Choosing moments to bound the energy of a six-site piece of the square lattice in the attractive Hubbard model

The sites, with one orbital each, lie on a square grid:

 1   2   3   4   5
         6

The five nearest-neighbour bonds are 1–2–3–4–5 and 3–6. The Hamiltonian is H = −t Σ hᵢⱼ + U Σ nᵢ↑nᵢ↓, where hᵢⱼ = Σσ (c†ᵢσ cⱼσ + h.c.) hops along a bond. Here t = 1 and U = −2, so energies are in units of t.

E₀ is the lowest energy of this finite lattice model with four electrons. Which of 11 families of constraints raise a lower bound on it most cheaply?

Bounds are rounded outwards (lower ones down, upper ones up). Unless stated otherwise, gaps and percentages come from the printed numbers.

The one-electron levels are ±1.932, ±1 and ±0.518, so four free electrons close a shell below a gap of 0.482, at a total of −5.86. With the interaction, the best determinant found gives E₀ ≤ −7.4762, and a numerical eigenvector of spin 0 over 225 determinants gives E₀ ≤ −7.8197. Their difference, 0.3435, serves as the correlation energy.

A ground state makes the matrix ⟨A†B⟩ positive semidefinite for A, B in any list of operators, and has ⟨A†(Σnᵢ − 4)⟩ = 0, so the least ⟨H⟩ under these conditions is a lower bound. The first list has 1, cᵢσ, nᵢ, nᵢ↑nᵢ↓, cᵢ↑cᵢ↓, the spins Sᵢ and their adjoints. Averaging over spin rotations and the symmetry (1↔5, 2↔4) leaves 69 unknown moments, and the bound is −9.8638, which up to rounding is the free value plus U for two pairs. No state has the optimal moments found. They make site 2 empty, single and double with probabilities p₀ = 0.553, p₁ = 0.000 and p₂ = 0.447, for which Cauchy–Schwarz limits √(⟨h₁₂⟩² + ⟨h₂₃⟩²) to √(8p₁)(√p₀ + √p₂) = 0.00, yet they have √(1.408² + 1.115²) = 1.80.

At site 3 the equations of motion are
  [c₃↑, H] = −c₂↑ − c₄↑ − c₆↑ − 2n₃↓c₃↑,
  [n₃↓c₃↑, H] = −2n₃↓c₃↑ − (n₃↓c₂↑ − S⁻₃c₂↓ + c†₂↓c₃↑c₃↓) − (n₃↓c₄↑ − S⁻₃c₄↓ + c†₄↓c₃↑c₃↓) − (n₃↓c₆↑ − S⁻₃c₆↓ + c†₆↓c₃↑c₃↓).
They suggest some of these 11 candidates, each taken together with adjoints, spin-rotated images and i ↔ j:
- Hubbard operators: nᵢ↓cᵢ↑ on the 6 sites
- bond hops: c†ᵢσ cⱼσ′ on the 5 bonds
- bond pairs: cᵢσ cⱼσ′ on the 5 bonds
- spin-dressed electrons: Sᶻᵢcⱼ↑ + S⁻ᵢcⱼ↓ on the 5 bonds
- charge-dressed electrons: nᵢcⱼ↑ on the 5 bonds
- pair-dressed holes: c†ⱼ↓cᵢ↑cᵢ↓ on the 5 bonds
- spin-3/2 operators: S⁺ᵢcⱼ↓ on the 5 bonds
- spin twists: Sᵢ×Sⱼ on the 5 bonds
- distant charge dressings: nᵢcₖ↑ on the 5 pairs i, k two bonds apart
- distant pair dressings: c†ₖ↓cᵢ↑cᵢ↓ on the 5 pairs i, k two bonds apart
- four-site density matrices: ρ ⪰ 0 on the 5 connected sets of four

Each round tries every candidate left. The table gives the share of the remaining gap that it closes, and in brackets the moments that it adds. Of those that close at least 2% and a third of the round's largest share, the best per added moment is kept. A row ends when its family is kept. We stop after six rounds. Figures for sets whose bounds aren't printed use unrounded values.

candidate | round 1 | round 2 | round 3 | round 4 | round 5 | round 6
Hubbard operators | 89% (25)
bond hops | 84% (57) | 21% (51) | 2% (43) | 1% (35) | 0.5% (32) | 4% (27)
bond pairs | 0% (28) | 0% (22) | 0% (19) | 0% (16) | 4% (11) | 1% (7)
spin-dressed electrons | 51% (49) | 56% (60)
charge-dressed electrons | 0% (49) | 52% (60) | 39% (82)
pair-dressed holes | 0% (44) | 19% (58) | 24% (80) | 64% (102)
spin-3/2 operators | 0% (36) | 0% (30) | 6% (11) | 3% (11) | 3% (11) | 1% (11)
spin twists | 0% (6) | 0% (6) | <0.1% (6) | 0% (6) | 0% (6) | 0% (6)
distant charge dressings | 0% (48) | 12% (57) | 13% (92) | 39% (93) | 25% (114) | 39% (106)
distant pair dressings | 0% (45) | 10% (60) | 8% (85) | 35% (109) | 46% (114)
four-site density matrices | 97% (2051) | 88% (2028) | 88% (1975) | 90% (1904) | 86% (1817) | 88% (1742)

round | added | moments | largest block | seconds for the kept set | E₀ ≥ | gap/correlation energy
1 | Hubbard operators | 94 | 8 | 0.04 | −8.0509 | 67%
2 | spin-dressed electrons | 154 | 14 | 0.06 | −7.9214 | 30%
3 | charge-dressed electrons | 236 | 20 | 0.1 | −7.8819 | 18%
4 | pair-dressed holes | 338 | 26 | 0.1 | −7.8422 | 6.6%
5 | distant pair dressings | 452 | 31 | 0.2 | −7.8318 | 3.5%
6 | distant charge dressings | 558 | 35 | 0.4 | −7.8271 | 2.2%

The charge-dressed electrons work together with the Hubbard operators: they raise the bound by under 0.001 in round 1, but by 0.120 in round 2. Once the Hubbard operators are in, the gain from four-site density matrices falls from 1.977 to 0.203. Leaving one family out of the final set multiplies its gap by 36 (Hubbard operators), 2.6 (spin-dressed electrons), 4.3 (charge-dressed electrons), 3.0 (pair-dressed holes), 2.3 (distant pair dressings) and 1.64 (distant charge dressings).

Here are some uncertified moments of the optima found, beside the symmetry-averaged trial state's. Spin correlations are left out where the energy needn't fix them yet.

moment | round 1 | round 2 | round 6 | trial state
⟨n₁⟩ | 0.552 | 0.561 | 0.544 | 0.544
⟨n₂⟩ | 0.874 | 0.907 | 0.976 | 0.982
⟨n₃⟩ | 0.864 | 0.843 | 0.801 | 0.796
⟨n₆⟩ | 0.285 | 0.221 | 0.158 | 0.152
⟨n₁↑n₁↓⟩ | 0.186 | 0.188 | 0.160 | 0.158
⟨n₂↑n₂↓⟩ | 0.297 | 0.304 | 0.322 | 0.323
⟨n₃↑n₃↓⟩ | 0.274 | 0.245 | 0.224 | 0.220
⟨n₆↑n₆↓⟩ | 0.081 | 0.054 | 0.025 | 0.022
⟨h₁₂⟩ | 1.229 | 1.196 | 1.268 | 1.278
⟨h₂₃⟩ | 1.046 | 1.107 | 1.101 | 1.101
⟨h₃₆⟩ | 0.857 | 0.746 | 0.663 | 0.652
⟨S₁·S₂⟩ | – | −0.116 | −0.124 | −0.125
⟨S₂·S₃⟩ | – | −0.083 | −0.091 | −0.092
⟨S₃·S₆⟩ | – | −0.052 | −0.045 | −0.044

The mean occupations per one-electron orbital, each rounded on its own, are:

level | round 1 | round 2 | round 6 | trial state
−1.932 | 1.929 | 1.939 | 1.919 | 1.918
−1.000 | 1.539 | 1.611 | 1.764 | 1.776
−0.518 | 0.434 | 0.286 | 0.165 | 0.155
0.518 | 0.051 | 0.068 | 0.054 | 0.052
1.000 | 0.035 | 0.074 | 0.067 | 0.067
1.932 | 0.012 | 0.022 | 0.032 | 0.031

With the multipliers checked in interval arithmetic, the families kept give −7.8271 ≤ E₀ ≤ −7.8197. For other values of U, here is the bracket with the first list and Hubbard operators, and the share of it that one more family closes. Families that would need 1800 moments or more in the original model are left out.

U | −8 | 1 | 2 | 4 | 8 | 16
E₀ ≤ | −17.491 | −5.215 | −4.741 | −4.146 | −3.647 | −3.331
E₀ ≥ | −17.820 | −5.348 | −5.113 | −4.911 | −4.781 | −4.706
bond hops | 1% | 37% | 45% | 48% | 47% | 46%
bond pairs | 0% | 0% | 0.1% | 4% | 4% | 3%
spin-dressed electrons | 26% | 85% | 83% | 80% | 78% | 78%
charge-dressed electrons | 40% | 72% | 69% | 67% | 67% | 68%
pair-dressed holes | 21% | 37% | 36% | 31% | 20% | 13%
spin-3/2 operators | 0% | 0% | 0% | 0% | 0% | 0%
spin twists | 0% | 0% | 0% | 0% | 0% | 0%
distant charge dressings | 9% | 14% | 7% | 3% | 2% | 1%
distant pair dressings | 7% | 18% | 9% | 4% | 2% | 0.5%